A moment hierarchy for spins 1/2 on a wheel of 16 with spokes to alternate sites

All 17 sites have spin s = 1/2. H = Σ J Sᵢ·Sⱼ over 24 bonds:
J = 1 on the path 1–2–…–16, 1–16, 1–17, 3–17, 5–17, 7–17, 9–17, 11–17, 13–17, 15–17
It has 131,072 states and 16 site symmetries. Enclose its ground-state energy E₀.

Bounds are rounded outwards (lower ones down, upper ones up). Gaps and percentages come from the printed bounds.

Luttinger–Tisza. As a matrix, J + diag(μ) ⪰ 0 for μ = 3 on {1,3,5,7,9,11,13,15}, 2 on {2,4,6,8,10,12,14,16} and 8 on {17}. Then H + ½Σ μSᵢ² is a sum of squares, and E₀ ≥ −½Σ μ s(s+1) = −½(8×3×0.75 + 8×2×0.75 + 8×0.75) ≥ −18.0000. With s² instead, unentangled states have ⟨H⟩ ≥ −6.0000.

Or split H into solvable pieces and their symmetry images, and add up the minima. S(A) sums the spins on the sites A:
  S₁·S(2,16,17) ≥ −(1/2)×(3/2 + 1) = −1.25 [8 images]
So E₀ ≥ −8×1.25 = −10. Luttinger–Tisza's optimum would make S₁·S(2,16,17) ≈ −2.2, below its minimum.

Singlets on 1–17, 2–3, 4–5, 6–7, 8–9, 10–11, 12–13, 14–15 give E₀ ≤ −8×0.75 = −6.

Matrix-product states of spin 1/2 keeping 10, 30 and 100 multiplets (1 s) certify E₀ ≤ −9.0331, −9.0422 and −9.0422. From below, minimize ⟨H⟩ over moments that obey ⟨O†O⟩ ≥ 0 for O in a growing span of operators, and two commutator conditions that any ground state meets. Quadratics are Sᵢ·Sⱼ, Sᵢ×Sⱼ and the symmetric traceless tensors SᵢᵃSⱼᵇ. Gaps are relative to the best trial energy, −9.0422:
  the identity and the 17 spins, which is Luttinger–Tisza with the best μ (14 moments, <0.1 s): E₀ ≥ −18.0000, gap 99.1%
  + quadratics on the 24 bonds (64 moments, <0.1 s): E₀ ≥ −9.4250, gap 4.2%
  + quadratics on 68 pairs within distance 2 (280 moments, 0.2 s): E₀ ≥ −9.2717, gap 2.5%
  + quadratics on all 136 pairs (508 moments, 1 s): E₀ ≥ −9.1637, gap 1.3%
  + ⟨[H, Sᵢ·Sⱼ×Sₖ]⟩ = 0 (508 moments, 1 s): E₀ ≥ −9.1364, gap 1.0%
  + ⟨[O†, [H, O]]⟩ ≥ 0 (508 moments, 4 s): E₀ ≥ −9.1148, gap 0.80%
  + Sᵢ(Sⱼ·Sₖ) and Sᵢ·Sⱼ×Sₖ on connected sites (1051 moments, 4 s): E₀ ≥ −9.0665, gap 0.27%
So −0.53333 ≤ E₀/17 ≤ −0.53189. Entanglement gains at least −6 + 9.0422 = 3.0422, and the enclosure's width, 0.0243, is 0.80% of that.

The quadratics gain 8.8363 in reaching −9.1637. That bound falls to −9.2518 (under 1% of the gain lost) without Sᵢ·Sⱼ, falls to −9.2003 (under 1% of the gain lost) without Sᵢ×Sⱼ and falls to −9.1738 (under 1% of the gain lost) without the tensors.

Uncertified mean ⟨Sᵢ·Sⱼ⟩ in the last relaxation (trial state in brackets), for 84 of the 136 pairs:
  distance 1: −0.432 (−0.431) on 16 pairs like 1–2, −0.270 (−0.269) on 8 pairs like 1–17
  distance 2: 0.203 (0.202) on 8 pairs like 1–3, 0.152 (0.151) on 8 pairs like 1–5, 0.139 (0.140) on 8 pairs like 1–7, 0.136 (0.138) on 4 pairs like 1–9, 0.203 (0.203) on 8 pairs like 2–4
  distance 3: −0.181 (−0.180) on 16 pairs like 1–4
  distance 4: 0.150 (0.150) on 8 pairs like 2–6
The pieces' gap of 11% arises as the trial state's unrounded correlations give S₁·S(2,16,17) ≈ −1.13 against −1.25.

With ⟨H⟩ at most the trial energy, quadratics and commutators certify that in any ground state ⟨Sᵢ·Sⱼ⟩, averaged over the 8 pairs like 1–17, is in [−0.281, −0.256], below the unentangled limit −0.25. Likewise S(S+1) ≤ 1.5, so the total spin is 1/2. As no loop is frustrated, Lieb–Mattis agrees.